⁵⁹Cu in the f7/2–p3/2 shell model with a surface delta force, spin 5/2

⁵⁹Cu is modelled as nine protons and ten neutrons outside an inert ⁴⁰Ca core, in the finite basis of the orbits 0f7/2 and 1p3/2 at ε = 0 and 2.1 MeV. They interact only through the surface delta force −4πA δ(Ω₁₂), with all radial integrals set to 1 and A = 0.4 MeV for pairs of isospin 0 and 0.5 MeV for isospin 1. Bound E, the lowest of the 170 levels with spin I = 5/2.

Bounds are rounded outwards (lower ones down, upper ones up). Gaps come from the printed numbers.

Diagonal elements of the interaction V, in MeV:
f7/2–f7/2, J = 0…7: −2.00, −0.84, −0.48, −0.39, −0.23, −0.38, −0.12, −0.65
f7/2–p3/2, J = 2…5: −0.55, −0.61, −0.05, −1.07 (T = 0) and −1.03, 0, −0.32, 0 (T = 1)
p3/2–p3/2, J = 0…3: −1.00, −0.48, −0.20, −0.48
Between J = 0 pairs in f7/2, p3/2, V ≈ [−2.00, −1.41; −1.41, −1.00].

Average over all determinants of protons (f7/2)⁸ (p3/2)¹, neutrons (f7/2)⁸ (p3/2)². Pair counts times means of the unrounded V, isospin 0 then 1, are 36·(−0.5333) + 84·(−0.2857) for f7/2–f7/2, 12·(−0.6000) + 36·(−0.2500) for f7/2–p3/2 and 1.25·(−0.4800) + 1.75·(−0.3333) for p3/2–p3/2. With Σε = 6.3, this centroid, taken without regard to spin, is −54.28.

H is the sum over 171 pairs of V + (ε₁ + ε₂)/18, whose lowest eigenvalues, with their (J, T), are at least −2.927 (0, 1), −1.610 (2, 1), −1.353 (5, 0) and −1.346 (3, 0). So E ≥ 171·(−2.927) ≥ −500.52. By Sasaki's bound one pair state holds at most (19 − 1)/2 = 9 pairs, so filling the multiplets gives E ≥ 27·(−2.927) + 135·(−1.610) + 9·(−1.353) ≥ −308.56.

Minimizing ⟨H⟩ over two-body density matrices that obey necessary conditions gives a lower bound. Coupled to good angular momentum, the matrix has 30 entries, with ⟨I²⟩ = 35/4 (which fixes the spin only on average) and ⟨T²⟩ ≥ 3/4. D, Q and G require ⟨O†O⟩ ≥ 0 for O = aa, a†a† and a†a, and T1 and T2 require ⟨O†O + OO†⟩ ≥ 0 for a†a†a† and a†a†a, in blocks labelled by the rank and isospin of O. Where a row's optimum clearly violates a block not yet imposed, one is named.
conditions | blocks, largest size | E ≥ | gap | violated eigenvalue | time
D | 12, 3 | −294.31 | 9132% | G(1, 0): −15 | 20 ms
DQ | 24, 3 | −66.15 | 357% | G(1, 0): −0.74 | 40 ms
DG | 28, 4 | −62.45 | 214% | Q(0, 1): −0.18 | 50 ms
DQG | 40, 4 | −60.26 | 130% | T2(3/2, 1/2): −0.15 | 60 ms
+T1 | 58, 12 | −60.26 | 130% | T2(3/2, 1/2): −0.15 | 0.1 s
+T2 | 79, 34 | −58.97 | 80% | – | 0.4 s
From above, diagonalization (1,161 states, 0.3 s) gives −56.88. So −58.97 ≤ E ≤ −56.88 MeV, with the lower bound from the +T2 row, whose own certificate isn't printed. Gaps to that upper bound are shares of 2.60 MeV, the trial state's gain below the centroid.

In the trial state, the DQG certificate's squares make up its gap of 3.38 MeV (G 64%, Q 36%). Of its 16 G blocks, these matter most. Listed, from unrounded values, are the lowest eigenvalue at the DQ optimum, the MeV lost if the block is dropped, its squares' value in the trial state, and the main transitions in its leading square.
block | eigenvalue | loss | value | transitions
(3, 0) | −0.70 | 0.62 | 1.09 | 49% p3/2→p3/2, 41% p3/2→f7/2, 5% f7/2→f7/2
(5, 0) | −0.25 | 0.39 | 0.58 | 81% p3/2→f7/2, 19% f7/2→p3/2
(1, 0) | −0.74 | 0.060 | 0.20 | 99% f7/2→f7/2
(2, 1) | −0.13 | 0.020 | 0.10 | 85% p3/2→f7/2, 8% f7/2→f7/2, 7% p3/2→p3/2
(2, 0) | −0.08 | 0.011 | 0.04 | 77% p3/2→f7/2, 20% f7/2→p3/2
(7, 0) | −0.09 | 0.011 | 0.14 | 100% f7/2→f7/2

The orbits' occupations (uncertified), and the number of pairs in the fullest J = 0 isotriplet:
optimum | f7/2 | p3/2 | pairs
DQ | 13.81 | 5.19 | 7.34
DQG | 14.33 | 4.67 | 3.71
+T1 | 14.33 | 4.67 | 3.71
+T2 | 14.45 | 4.55 | 3.23
diagonalization | 14.50 | 4.50 | 2.64

The lowest level of each of these spins, with the same H, has these two lower bounds and upper bound:
I | DQG | +T2 | E ≤
1/2 | −60.52 | −59.31 | −55.31
3/2 | −60.44 | −59.21 | −57.80
5/2 | −60.26 | −58.97 | −56.88
7/2 | −59.98 | −58.60 | −56.49
9/2 | −59.58 | −58.10 | −55.34
11/2 | −59.01 | −57.45 | −55.00
13/2 | −58.27 | −56.64 | −53.48
These figures can't order I = 1/2, 5/2, 7/2 or 9/2 against I = 3/2. Above the I = 3/2 level, I = 11/2 lies at 0.35 to 4.21 and I = 13/2 lies at 1.16 to 5.73 MeV.